The hyperfine ground state of a colour centre with 18 nuclei

A spin 1, S₁, has H = Σ A S₁·I (model values, MHz) with 1 × ²⁹Si (I = 1/2, A = 30), 6 × ¹³C (I = 1/2, A = 24), 6 × ¹³C (I = 1/2, A = 20), 3 × ¹³C (I = 1/2, A = 4) and 2 × ¹³C (I = 1/2, A = 2). Bound the lowest energy E₀.

Bounds are rounded outwards (lower ones down, upper ones up), term by term in the sums for δ. Errors come from the printed bounds.

E₀ is at least the sum of the minima of H's parts, and for spins a ≤ b a dot product lies between −a(b+1) and ab. Nucleus by nucleus, E₀ ≥ −30×(1/2)×(1 + 1) − 6×24×(1/2)×(1 + 1) − 6×20×(1/2)×(1 + 1) − 3×4×(1/2)×(1 + 1) − 2×2×(1/2)×(1 + 1) = −310.

Call the groups' total spins S₂ to S₆. A star of bonds has no sign problem, so by Perron–Frobenius the ground state has each at its largest size, K = 1/2 for S₂, 6×1/2 = 3 for S₃, 6×1/2 = 3 for S₄, 3×1/2 = 3/2 for S₅ and 2×1/2 = 1 for S₆. Lieb–Mattis gives its total spin, S = |1/2 + 3 + 3 + 3/2 + 1 − 1| = 8. The collinear state gives E₀ ≤ −1×(30×1/2 + 24×3 + 20×3 + 4×3/2 + 2×1) = −155, and group by group E₀ ≥ −30×(1/2)×(1 + 1) − 24×1×(3 + 1) − 20×1×(3 + 1) − 4×1×(3/2 + 1) − 2×1×(1 + 1) = −220.

Slice the couplings into nested layers, each with one coupling to a sum of spins S(…):
  6 S₁·S₂ ≥ −6×(1/2)×(1 + 1) = −6
  4 S₁·S(2,3) ≥ −4×1×(7/2 + 1) = −18
  16 S₁·S(2,3,4) ≥ −16×1×(13/2 + 1) = −120
  2 S₁·S(2,3,4,5) ≥ −2×1×(8 + 1) = −18
  2 S₁·S(2…6) ≥ −2×1×(9 + 1) = −20
So E₀ ≥ −182.

Split S₁ into 2 spins 1/2, and minimize each alone. For spin 1/2 and A > 0 the ground state has every group up and the central spin down, mixed with single flip-flops. Its energy is −ΣAK/2 − δ, where the secular equation reads δ = Σ A²K/(2ΣAK + 2δ − A). Here 2ΣAK = 310 and A²K = 30²×1/2 = 450, 24²×3 = 1728, 20²×3 = 1200, 4²×3/2 = 24, 2²×1 = 4. The right side falls with δ, so upper and lower bounds alternate, starting from half the largest A:
  δ ≤ 15 gives δ ≥ 450/310 + 1728/316 + 1200/320 + 24/336 + 4/338 ≥ 1.45 + 5.46 + 3.75 + 0.07 + 0.01 = 10.74
  δ ≥ 10.74 gives δ ≤ 450/301.48 + 1728/307.48 + 1200/311.48 + 24/327.48 + 4/329.48 ≤ 1.5 + 5.62 + 3.86 + 0.08 + 0.02 = 11.08
  δ ≤ 11.08 gives δ ≥ 450/302.16 + 1728/308.16 + 1200/312.16 + 24/328.16 + 4/330.16 ≥ 1.489 + 5.607 + 3.844 + 0.073 + 0.012 = 11.025
  δ ≥ 11.025 gives δ ≤ 450/302.05 + 1728/308.05 + 1200/312.05 + 24/328.05 + 4/330.05 ≤ 1.49 + 5.61 + 3.846 + 0.074 + 0.013 = 11.033
So E₀ ≥ −2×(310/4 + 11.033) = −177.066.

From above, couple spins of sizes a and b to c (a ⊗ b → c), step by step. In a coupled state Sᵢ acts as gᵢS(X) (projection theorem), with g = 1 at first. Joining X to Y adds the energy G times the product S(X)·S(Y), where G = Σ A gᵢgⱼ over the bonds between them:
  Align S(2,3,4) to 13/2: g = 1/13 for spin 1/2 and 6/13 for spin 3.
  Align S(5,6) to 5/2: g = 2/5 for spin 1 and 3/5 for spin 3/2.
  S₁ with S(2,3,4), 1 ⊗ 13/2 → 11/2: product (35.75 − 2 − 48.75)/2 = −7.5, G = 30×(1/13) + 24×(6/13) + 20×(6/13) = 294/13, energy −2205/13; g scales by (2 − 7.5)/35.75 = −2/13 and 15/13.
  S(1,2,3,4) with S(5,6), 11/2 ⊗ 5/2 → 8: product (72 − 35.75 − 8.75)/2 = 13.75, G = 4×(−2/13)×(3/5) + 2×(−2/13)×(2/5) = −32/65, energy −88/13.
So E₀ ≤ −2205/13 − 88/13 = −2293/13, with S = 8.

Diagonalizing 20 states certifies −176.967 ≤ E₀ ≤ −176.966 MHz. Measured from the upper end, and relative to the 21.966 that it gains below the collinear state, the errors are 606% for nuclei, 196% for groups, 23% for layers, 0.46% for δ and 2.6% for the coupled state. At total Sᶻ = 8, ⟨Sᶻ⟩ ≈ −0.858 for S₁, 0.481 for S₂, 2.928 for S₃, 2.950 for S₄, 1.499 for S₅ and 1.000 for S₆.